Three protons and six neutrons in the 0g9/2 shell with a delta force: bounds on the lowest T = 3/2 level

Three protons and six neutrons occupy one j = 9/2 orbit, a finite basis of 20 states, as in the simplest model of ⁸⁹Tc on a ⁸⁰Zr core. In MeV,
H = −2 n₀ − 1.55 n₁ − 0.48 n₂ − 0.67 n₃ − 0.25 n₄ − 0.55 n₅ − 0.15 n₆ − 0.6 n₇ − 0.08 n₈ − 1.09 n₉,
where n_J counts the pairs of angular momentum J = 0, …, 9 (isospin 1 for even J, 0 for odd). The pair energies are those of an attractive contact force whose spin-triplet strength is 1.5 times its singlet strength, scaled and rounded. Bound E, the lowest of the 1,163 levels with isospin T = 3/2 and any total spin I.

Bounds are rounded outwards (lower ones down, upper ones up), and the certificate's collected terms down. Gaps and percentages come from the printed numbers.

⟨H⟩ depends only on the mean n_J ≥ 0, so minimizing it under any conditions that every state obeys bounds E from below. There are 9·8/2 = 36 pairs, so E ≥ 36·(−2) = −72. Written as a sum over pairs, T² fixes Y = n₀ + n₂ + n₄ + n₆ + n₈ at T(T + 1)/2 + 3·9·7/8 = 51/2. These sum rules give −67.28, at n₀ = 51/2 and n₁ = 21/2.

The square of the rank-k multipole operator (k = 1, …, 9) can't be negative. Recoupled into pairs, it is G_k = 9 + 2 Σ R_k(J) n_J ≥ 0, with R_k(J) = −10(−1)^J{9/2 9/2 J; 9/2 9/2 k} (a 6j symbol). The isovector one (k ≥ 1) is G′_k = 27 + 2 (Σ_(J even) − 3 Σ_(J odd)) R_k(J) n_J ≥ 0. The SO(5) quasi-spin Casimir gives n₀ = [(9 − v)(17 − v)/4 + t(t + 1) − 15/4]/10 at seniority v and reduced isospin t. State counting allows (v, t) = (1, 1/2), (3, 3/2), (3, 1/2), (5, 5/2) and (5, 3/2), with n₀ = 29/10, 21/10, 9/5, 17/10 and 6/5, and three more, down to 1/5, so 1/5 ≤ n₀ ≤ 29/10.

Of these 20 inequalities the minimum violates eight. Each step imposes the violated one that raises the bound most. Only the closest runners-up are named, and bounds come from the unrounded minima.
1. Imposing n₀ ≤ 29/10 gives E ≥ −32.93, at n₀ = 29/10, n₁ = 21/2 and n₂ = 113/5. In its place, G₅ (which was −50) would give −38.84, G′₉ (which was −76) would give −40.01 and G₃ (which was −58) would give −40.13.
2. G₁ = 9 − (198 n₀ + 190 n₁ + 174 n₂ + 150 n₃ + 118 n₄ + 78 n₅ + 30 n₆ − 26 n₇ − 90 n₈ − 162 n₉)/99 is −56.7 there. Imposing G₁ ≥ 0 gives E ≥ −25.20, at n₀ = 29/10, n₂ ≈ 15.35, n₈ ≈ 7.25 and n₉ = 21/2. In its place, G′₉ (which was −55) would give −27.15, G₃ (which was −28) would give −28.58 and G₈ (which was −3.0) would give −31.55.
3. G₃ = 9 − (6006 n₀ + 4550 n₁ + 2093 n₂ − 555 n₃ − 2429 n₄ − 2709 n₅ − 1120 n₆ + 1568 n₇ + 2940 n₈ − 1764 n₉)/3003 is −8.43 there. Imposing G₃ ≥ 0 gives E ≥ −24.43, at n₀ = 29/10, n₂ ≈ 12.22, n₆ ≈ 6.89, n₈ ≈ 3.50 and n₉ = 21/2. In its place, G₉ (which was −14) would give −24.88.
4. G′₁ = 27 − (198 n₀ − 570 n₁ + 174 n₂ − 450 n₃ + 118 n₄ − 234 n₅ + 30 n₆ + 78 n₇ − 90 n₈ + 486 n₉)/99 is −50.7 there. Imposing G′₁ ≥ 0 gives E ≥ −23.36, at n₀ = 29/10, n₁ ≈ 3.57, n₂ ≈ 4.18, n₆ ≈ 14.11, n₈ ≈ 4.31 and n₉ ≈ 6.93. In its place, G₉ (which was −10) would give −23.67.
5. G′₂ = 27 + (66 n₀ − 174 n₁ + 43 n₂ − 69 n₃ + n₄ + 57 n₅ − 32 n₆ + 96 n₇ − 12 n₈ − 108 n₉)/33 is −18.5 there. Imposing G′₂ ≥ 0 gives E ≥ −22.45, at n₀ = 29/10, n₁ ≈ 2.70, n₂ ≈ 3.02, n₄ ≈ 9.61, n₅ ≈ 1.27, n₈ ≈ 9.97 and n₉ ≈ 6.53. In its place, G₅ (which was −2.1) would give −22.59.
6. G₅ = 9 − (858 n₀ + 338 n₁ − 247 n₂ − 387 n₃ − 17 n₄ + 339 n₅ + 104 n₆ − 376 n₇ + 204 n₈ − 36 n₉)/429 is −2.0 there. Imposing G₅ ≥ 0 gives E ≥ −22.23, at n₀ = 29/10, n₁ ≈ 2.712, n₂ ≈ 2.084, n₃ ≈ 0.4763, n₄ ≈ 10.798, n₇ ≈ 1.119, n₈ ≈ 9.717 and n₉ ≈ 6.193.
7. G₇ = 9 − (43758 n₀ − 5746 n₁ − 21216 n₂ + 11424 n₃ + 11288 n₄ − 19176 n₅ + 12597 n₆ − 4603 n₇ + 927 n₈ − 81 n₉)/21879 is −0.040 there. Imposing G₇ ≥ 0 gives E ≥ −22.22, at n₀ = 29/10, n₁ = 27/10, n₂ ≈ 2.110, n₃ ≈ 0.4890, n₄ ≈ 10.766, n₅ ≈ 0.01478, n₇ ≈ 1.096, n₈ ≈ 9.724 and n₉ ≈ 6.201.
Now all 20 hold. For a certificate, subtract the conditions with rounded multipliers, collect terms, and give all 36 pairs the lowest coefficient:
H ≥ H − 0.4414 (29/10 − n₀) − 0.2223 G₁ − 0.2336 G₃ − 0.1056 G′₁ − 0.07128 G′₂ − 0.2071 G₅ − 0.07105 G₇ − 0.8351 (Y − 51/2)
≥ 8.6327 − 0.8570 n₀ − 0.8571 n₁ − 0.8570 n₂ − 0.8571 n₃ − 0.8570 n₄ − 0.8570 n₅ − 0.8127 n₆ − 0.8571 n₇ − 0.8571 n₈ − 0.8570 n₉
≥ 8.6327 − 36·0.8571 ≥ −22.23. The unrounded certificate, which isn't printed, proves the stronger −22.22.
Leaving out one group at a time, the linear program falls to −23.67 without the G′_k, to −23.10 without the odd-rank G_k and to −22.39 without seniority, and can spare the even-rank G_k.

Trial states in this sector bound E from above. The one of seniority 1, with n_J ≈ 2.90, 0.57, 2.57, 1.34, 4.62, 2.10, 6.68, 2.86, 8.73, 3.63, gives E ≤ −18.49. The best T = 3/2 vector in 1,519 determinants (90 ms), with n_J ≈ 2.68, 0.91, 3.04, 1.23, 4.82, 1.73, 6.43, 2.38, 8.54, 4.25, gives E ≤ −18.90. The best vector's excess of 3.33 MeV over −22.23 comes from the certificate's terms (multiplier times value in the unrounded state), led by 0.07128·15.8 for G′₂ (34%), 0.1056·8.50 for G′₁ (27%), 0.2071·1.44 for G₅ (9%), 0.0444·6.43 for n₆ (9%) and 0.2336·1.13 for G₃ (8%).

For O of the form a†a†a† (T1) or a†a†a (T2), the three-body terms of O†O + OO† ≥ 0 cancel, which leaves 49 matrix conditions on the n_J, of size ≤ 10. Step 7 violates 31, above all T2 at rank 1/2 and isospin 1/2. That one implies 15 n₀ − 67 n₁ + 29 n₂ + 74 n₃ − 4 n₄ + 82 n₅ + 28 n₆ − 23 n₈ ≥ 0, where step 7 has −306, and this cut alone gives −21.96. With all 49, a minimum (uncertified) has n_J ≈ 2.90, 1.32, 3.46, 1.04, 4.81, 1.40, 6.19, 1.93, 8.14, 4.81.
conditions | E ≥ | gap | time
sum rules | −67.28 | 1040% | <1 ms
linear program | −22.22 | 71% | 3 ms
+ T1 | −21.51 | 56% | 30 ms
+ T2 | −20.16 | 27% | 90 ms
Gaps to the upper bound are shares of the 4.65 MeV of binding below −14.25, the mean energy of all T = 3/2 states. So −20.16 ≤ E ≤ −18.90 MeV, with the lower bound from the T2 row, whose own certificate isn't printed.

At fixed I, Σ J(J + 1) n_J is fixed too, and each spin gets its own two lower bounds and upper bound. Here are eight of them.
I | levels | linear program | + T1, T2 | E ≤
1/2 | 23 | −20.98 | −19.16 | −16.97
3/2 | 47 | −21.36 | −19.52 | −17.60
5/2 | 66 | −21.33 | −19.49 | −17.87
7/2 | 81 | −21.28 | −19.44 | −18.19
9/2 | 95 | −22.00 | −19.92 | −18.90
11/2 | 101 | −21.14 | −19.30 | −17.76
13/2 | 104 | −21.05 | −19.21 | −17.87
15/2 | 103 | −20.94 | −19.10 | −17.46
The lowest T = 3/2 level lies at or below −18.90. Run on all 23 possible spins, listed or not, the linear program leaves I ≤ 25/2 for it, the least bound among the rest being −18.82 at I = 27/2. Adding T1 and T2 leaves I ≤ 17/2, the least bound among the rest being −18.82 at I = 27/2, where only the linear program was run. The least of all the spins' bounds, at I = 9/2, sharpens the result to E ≥ −19.92 MeV.